How much frustration a ferromagnet on a five-coordinated tetragonal net survives, J = (J₁, −1, −1)

Spins 1/2 sit on an infinite five-coordinated tetragonal net. Its 3D cell has eight sites (A1 to A8), and A8(1,0,1) is A8 shifted by (1,0,1) cells. Each cell's 20 bonds form three symmetry classes:
class 1, J₁ > 0: A1–A2, A3–A4, A5–A6, A7–A8(1,0,1) (making dimers)
class 2, J₂ = −1: A1–A5, A1–A5(−1,0,0), A2–A3, A2–A3(0,1,0), A4–A8, A4–A8(1,0,0), A6–A7, A6–A7(0,1,0) (making chains)
class 3, J₃ = −1: A1–A2(−1,0,0), A1–A2(0,1,0), A3–A4(−1,0,0), A3–A4(0,−1,0), A5–A6(−1,0,0), A5–A6(0,−1,0), A7–A8(0,0,1), A7–A8(1,1,1) (making chains)
H = Σ J Sᵢ·Sⱼ counts each bond once, with ħ = 1. Bound J₁*, the largest J₁ at which the fully polarized state is a ground state.

Bounds, including the single magnon's threshold, are rounded outwards (lower ones down, upper ones up), and a tiny safety margin can shift even round values. Gaps and percentages come from the printed bounds, but the figure after “at least” is the exact difference, rounded down.

Let p₁, p₂, p₃ average the singlet projector Π = 1/4 − S·S by class. A cell's energy exceeds the polarized state's by −4J₁p₁ + 8p₂ + 8p₃. Three spins obey aΠ₁₂ + bΠ₂₃ ≥ Π₁₃/(1/a + 1/b) for a, b > 0, like conductances in series. The path A1–A5–A1(1,0,0)–A2 spans a class-1 bond. Sharing each ferromagnetic coupling among that path's symmetry copies gives 1 to each of its two class-2 bonds and 2 to its one class-3 bond. So J₁* ≥ 1/(2 × 1 + 1/2) = 2/5.

To test a magnon, tilt the spins by small angles proportional to u = −1, 1, 0, 0, 0, 0, 0, 0 on A1, A2, A3, A4, A5, A6, A7, A8, changing sign with each step along the first or second axis. A bond's Π is then proportional to (Δu)², and by class Σ(Δu)² is 4, 4 × 1² = 4 and 0. So J₁* ≤ 4/4 = 1.

Each of these optimized states lies below the polarized one for J₁ over its entry, by interval arithmetic.
state | J₁* ≤
one magnon, with Bloch phases (129°, 129°, 0°) per cell | 0.791
24 unentangled spins, repeated by (1,1,0) (1,−2,0) (0,0,1), with p₁ = 0.47 | 0.828
two 12-site clusters, repeated by (1,1,0) (1,−2,0) (0,0,1), with p₁ = 0.67 | 0.711
two 12-site clusters joined by five 4-site and one 3-site gate, repeated by (1,1,0) (1,−2,0) (0,0,1), with p₁ = 0.68 | 0.692
A search for compact bound states of two, three or four magnons found none that beats one magnon.

Spread the coefficients of −4J₁p₁ + 8p₂ + 8p₃ over a cluster to make an operator W, perhaps with added terms whose weights cancel over equivalent places. If W ≥ 0, then summing its symmetry copies shows that no state lies below the polarized one, so J₁* ≥ J₁. Here are six of 50 clusters tried with tuned weights, each the best trade-off of bound and simplicity in its size range, except V, picked as a weaker contrast:
I, a class-1 bond with four of its eight neighbours: A1, A2, A5, A3(0,1,0), A1(1,0,0), A2(0,1,0)
II, a class-1 bond with six of its eight neighbours: A1, A2, A5, A3(0,1,0), A1(1,0,0), A2(0,1,0), A1(0,−1,0), A2(−1,0,0)
III, a hexagon with five of its 17 neighbours: A1, A2, A3, A4(−1,0,0), A3(−1,1,0), A2(−1,0,0), A3(0,1,0), A4(−1,1,0), A4, A2(0,1,0), A8
IV, a hexagon with six of its 17 neighbours: A1, A2, A3, A4(−1,0,0), A3(−1,1,0), A2(−1,0,0), A3(−1,0,0), A3(0,1,0), A4(−1,1,0), A4, A2(0,1,0), A8
V, a hexagon with seven of its 17 neighbours: A1, A2, A3, A4(−1,0,0), A3(−1,0,0), A2(−1,0,0), A3(−1,1,0), A1(0,−1,0), A2(−1,−1,0), A2(0,−1,0), A1(−1,−1,0), A4, A8
VI, a hexagon with eight of its 17 neighbours: A1, A2, A3, A4(−1,0,0), A3(−1,1,0), A2(−1,0,0), A3(−1,0,0), A3(0,1,0), A4(−1,1,0), A4, A2(0,1,0), A1(0,−1,0), A2(0,−1,0), A8
The table has the best J₁ at which a search by Newton's method certified each, to 0.001, with the number of free weights in brackets.
cluster | sites | equal weights | tuned weights | added pair terms | added four-site terms | gap relative to 0.692 | seconds
I | 6 | 0.399 | 0.399 (1) | none free | none free | 42% | 0.2
II | 8 | 0.333 | 0.399 (2) | 0.399 (3) | none free | 42% | 0.8
III | 11 | 0.358 | 0.467 (12) | 0.496 (31) | not run | 28% | 7
IV | 12 | 0.382 | 0.476 (14) | 0.505 (39) | not run | 27% | 13
V | 13 | 0.374 | 0.457 (15) | 0.509 (47) | not run | 26% | 58
VI | 14 | 0.389 | 0.480 (17) | 0.526 (59) | not run | 24% | 38

At J₁ = 0.46, number the sites of III from 1 to 11 and share out these weights evenly:
Π, class 1, total −1.84: −0.6 over 1–2; −0.94 over 3–9; −0.3 over 5–8
Π, class 2, total 8: 1.9 over 2–3; 2.7 over 2–7; 0.8 over 4–11; 0.6 over 5–6; 1.2 over 7–10; 0.8 over 9–11
Π, class 3, total 8: 0.8 over 1–6; 1.8 over 1–10; 1.5 over 3–4; 0.9 over 4–5; 0.8 over 7–8; 2.2 over 7–9
Interval Cholesky factorization proves W ≥ 0.0047 outside the polarized multiplet, where it vanishes, so J₁* ≥ 0.46. The table's 0.467 comes from a separate certificate at that J₁, with the weights tuned to seven decimals.

The best lower bound is the table's entry for VI with added pair terms, whose certificate isn't printed. So 0.526 ≤ J₁* ≤ 0.692. Cluster VI closes 43% of the distance from 0.4 to 0.692. The softest single magnon found would put the threshold at 0.791, which the state of two 12-site clusters joined by five 4-site and one 3-site gate proves too high by at least 0.098.